Choosing moments to bound the energy of a C₁₂H₁₂ non-Kekulé diradical with one pentagon in the Hubbard model

The molecule is C₁₂H₁₂, with the SMILES [CH2]C=CC1=CC(=CC([CH2])=C)C=C1. Its 12 carbons, numbered in that order, have one π orbital each, and the 12 bonds are 1–2–…–9, 11–12, 4–12, 6–11 and 8–10. The Hamiltonian is H = −t Σ hᵢⱼ + U Σ nᵢ↑nᵢ↓, where hᵢⱼ = Σσ (c†ᵢσ cⱼσ + h.c.) hops along a bond. Here t = 1 and U = 4, so energies are in units of t.

E₀ is the lowest energy of this finite lattice model with 12 π electrons. Which of nine families of constraints raise a lower bound on it most?

Bounds are rounded outwards (lower ones down, upper ones up). Unless stated otherwise, gaps and percentages come from the printed numbers.

The Hückel levels are −2.275, −1.815, −1.462, −0.908, −0.667, 0 (twice), 0.316, 1.267, 1.520, 1.949 and 2.076, so 12 free electrons leave an open shell, with two in the two orbitals at 0, at a total of −14.25. With the interaction, the best determinant found, with Sᶻ = 1, gives E₀ ≤ −5.2126, and a Lanczos vector of spin 1 over 853,776 determinants gives E₀ ≤ −6.5222. Their difference, 1.3096, serves as the correlation energy.

A ground state makes the matrix ⟨A†B⟩ positive semidefinite for A, B in any list of operators, and has ⟨A†(Σnᵢ − 12)⟩ = 0, so the least ⟨H⟩ under these conditions is a lower bound. The first list has 1, cᵢσ, nᵢ, nᵢ↑nᵢ↓, cᵢ↑cᵢ↓, the spins Sᵢ and their adjoints. Averaging over spin rotations and the symmetry (9↔10) leaves 413 unknown moments, and the bound is −14.1893. No state has the optimal moments found. They make atom 8 empty, single and double with probabilities p₀ = 0.000, p₁ = 1.000 and p₂ = 0.000, for which Cauchy–Schwarz limits √(⟨h₇₈⟩² + ⟨h₈₉⟩² + ⟨h₈,₁₀⟩²) to √(8p₁)(√p₀ + √p₂) = 0.00, yet they have √(0.902² + 1.251² + 1.251²) = 1.99.

At atom 4 the equations of motion are
  [c₄↑, H] = −c₃↑ − c₅↑ − c₁₂↑ + 4n₄↓c₄↑,
  [n₄↓c₄↑, H] = 4n₄↓c₄↑ − (n₄↓c₃↑ − S⁻₄c₃↓ + c†₃↓c₄↑c₄↓) − (n₄↓c₅↑ − S⁻₄c₅↓ + c†₅↓c₄↑c₄↓) − (n₄↓c₁₂↑ − S⁻₄c₁₂↓ + c†₁₂↓c₄↑c₄↓).
They suggest some of these nine candidates, each taken together with adjoints, spin-rotated images and i ↔ j:
- Hubbard operators: nᵢ↓cᵢ↑ on the 12 atoms
- bond hops: c†ᵢσ cⱼσ′ on the 12 bonds
- spin-dressed electrons: Sᶻᵢcⱼ↑ + S⁻ᵢcⱼ↓ on the 12 bonds
- pair-dressed holes: c†ⱼ↓cᵢ↑cᵢ↓ on the 12 bonds
- assisted hops: Σσ (nᵢ,−σ − ½)c†ᵢσ cⱼσ on the 12 bonds
- distant spin dressings: Sᶻᵢcₖ↑ + S⁻ᵢcₖ↓ on the 15 pairs i, k two bonds apart
- two-site density matrices: ρ ⪰ 0 on the 12 bonds
- three-site density matrices: ρ ⪰ 0 on the 15 connected triples
- stationarity conditions: ⟨[H, A†B]⟩ = 0, true of any eigenstate, for A and B of the form cᵢ↑ or nᵢ↓cᵢ↑

Each round tries every candidate left. The table gives the share of the remaining gap that it closes, and the best is kept. A row ends when its family is kept, and too large means over 3500 moments. Nothing tried in round 6 reaches 2%, so we stop there. Figures for sets whose bounds aren't printed use unrounded values.

candidate | round 1 | round 2 | round 3 | round 4 | round 5 | round 6
Hubbard operators | 83%
bond hops | 80% | 7% | 12% | 0.2% | 3% | too large
spin-dressed electrons | 0% | 56%
pair-dressed holes | 51% | 7% | 2% | too large | too large | too large
assisted hops | 47% | 0% | 0.1% | <0.1% | too large | too large
distant spin dressings | 0% | 31% | 50%
two-site density matrices | 38% | 0% | 0.5% | 0.2% | 0% | 0%
three-site density matrices | 74% | 30% | 33% | 5%
stationarity conditions | 0% | <0.1% | 1% | 1% | 6%

round | added | moments | largest block | seconds for the kept set | E₀ ≥ | gap/correlation energy
1 | Hubbard operators | 580 | 22 | 0.3 | −7.8522 | 102%
2 | spin-dressed electrons | 1190 | 44 | 1.1 | −7.1075 | 45%
3 | distant spin dressings | 2417 | 71 | 6.6 | −6.8129 | 22%
4 | three-site density matrices | 3139 | 71 | 16 | −6.7979 | 21%
5 | stationarity conditions | 3269 | 71 | 19 | −6.7823 | 20%

The spin-dressed electrons work together with the Hubbard operators: they raise the bound by under 0.001 in round 1, but by 0.7447 in round 2. Once the Hubbard operators are in, the gain from bond hops falls from 6.143 to 0.091. Leaving one family out of the final set multiplies its gap by 2.7 (Hubbard operators), 2.5 (spin-dressed electrons), 1.39 (distant spin dressings), 1.11 (three-site density matrices) and 1.06 (stationarity conditions).

Here are some uncertified moments of the optima found, beside the symmetry-averaged trial state's. Spin correlations are left out where the energy needn't fix them yet.

moment | round 1 | round 2 | round 5 | trial state
⟨n₁⟩ | 1.000 | 0.998 | 0.999 | 0.998
⟨n₂⟩ | 0.999 | 0.997 | 0.999 | 0.998
⟨n₃⟩ | 0.996 | 0.994 | 0.994 | 0.990
⟨n₄⟩ | 1.003 | 1.003 | 0.999 | 0.997
⟨n₅⟩ | 1.001 | 1.004 | 1.004 | 1.014
⟨n₆⟩ | 1.003 | 1.002 | 1.000 | 0.998
⟨n₇⟩ | 0.996 | 0.992 | 0.994 | 0.991
⟨n₁↑n₁↓⟩ | 0.057 | 0.062 | 0.064 | 0.069
⟨n₂↑n₂↓⟩ | 0.099 | 0.098 | 0.098 | 0.100
⟨n₃↑n₃↓⟩ | 0.079 | 0.088 | 0.089 | 0.093
⟨n₄↑n₄↓⟩ | 0.112 | 0.118 | 0.113 | 0.119
⟨n₅↑n₅↓⟩ | 0.076 | 0.090 | 0.090 | 0.101
⟨n₆↑n₆↓⟩ | 0.113 | 0.118 | 0.116 | 0.120
⟨n₇↑n₇↓⟩ | 0.072 | 0.083 | 0.088 | 0.091
⟨h₁₂⟩ | 1.202 | 1.174 | 1.163 | 1.238
⟨h₂₃⟩ | 1.014 | 0.943 | 0.879 | 0.806
⟨h₃₄⟩ | 0.931 | 0.970 | 0.997 | 1.040
⟨h₄₅⟩ | 0.940 | 0.911 | 0.891 | 0.862
⟨h₄,₁₂⟩ | 0.893 | 0.784 | 0.658 | 0.606
⟨h₅₆⟩ | 0.930 | 0.886 | 0.889 | 0.882
⟨h₆₇⟩ | 0.961 | 1.001 | 1.030 | 1.042
⟨S₁·S₂⟩ | – | −0.481 | −0.462 | −0.502
⟨S₂·S₃⟩ | – | −0.335 | −0.288 | −0.224
⟨S₃·S₄⟩ | – | −0.343 | −0.351 | −0.344
⟨S₄·S₅⟩ | – | −0.303 | −0.266 | −0.242
⟨S₄·S₁₂⟩ | – | −0.221 | −0.141 | −0.102
⟨S₅·S₆⟩ | – | −0.289 | −0.262 | −0.254

With the multipliers checked in interval arithmetic, the families kept give −6.7823 ≤ E₀ ≤ −6.5222. For other values of U, here is the bracket with the first list and Hubbard operators, and the share of it that one more family closes.

U | 1 | 2 | 8 | 16
E₀ ≤ | −11.664 | −9.521 | −3.729 | −1.942
E₀ ≥ | −12.029 | −10.306 | −5.092 | −2.854
bond hops | 1% | 4% | 5% | 3%
spin-dressed electrons | 57% | 57% | 59% | 64%
pair-dressed holes | 9% | 8% | 5% | 2%
assisted hops | 0% | 0% | 0% | 0%
distant spin dressings | 51% | 42% | 21% | 10%
two-site density matrices | 0% | 0% | 0% | 0%
three-site density matrices | 24% | 25% | 38% | 45%
stationarity conditions | 0.1% | <0.1% | 0% | 0%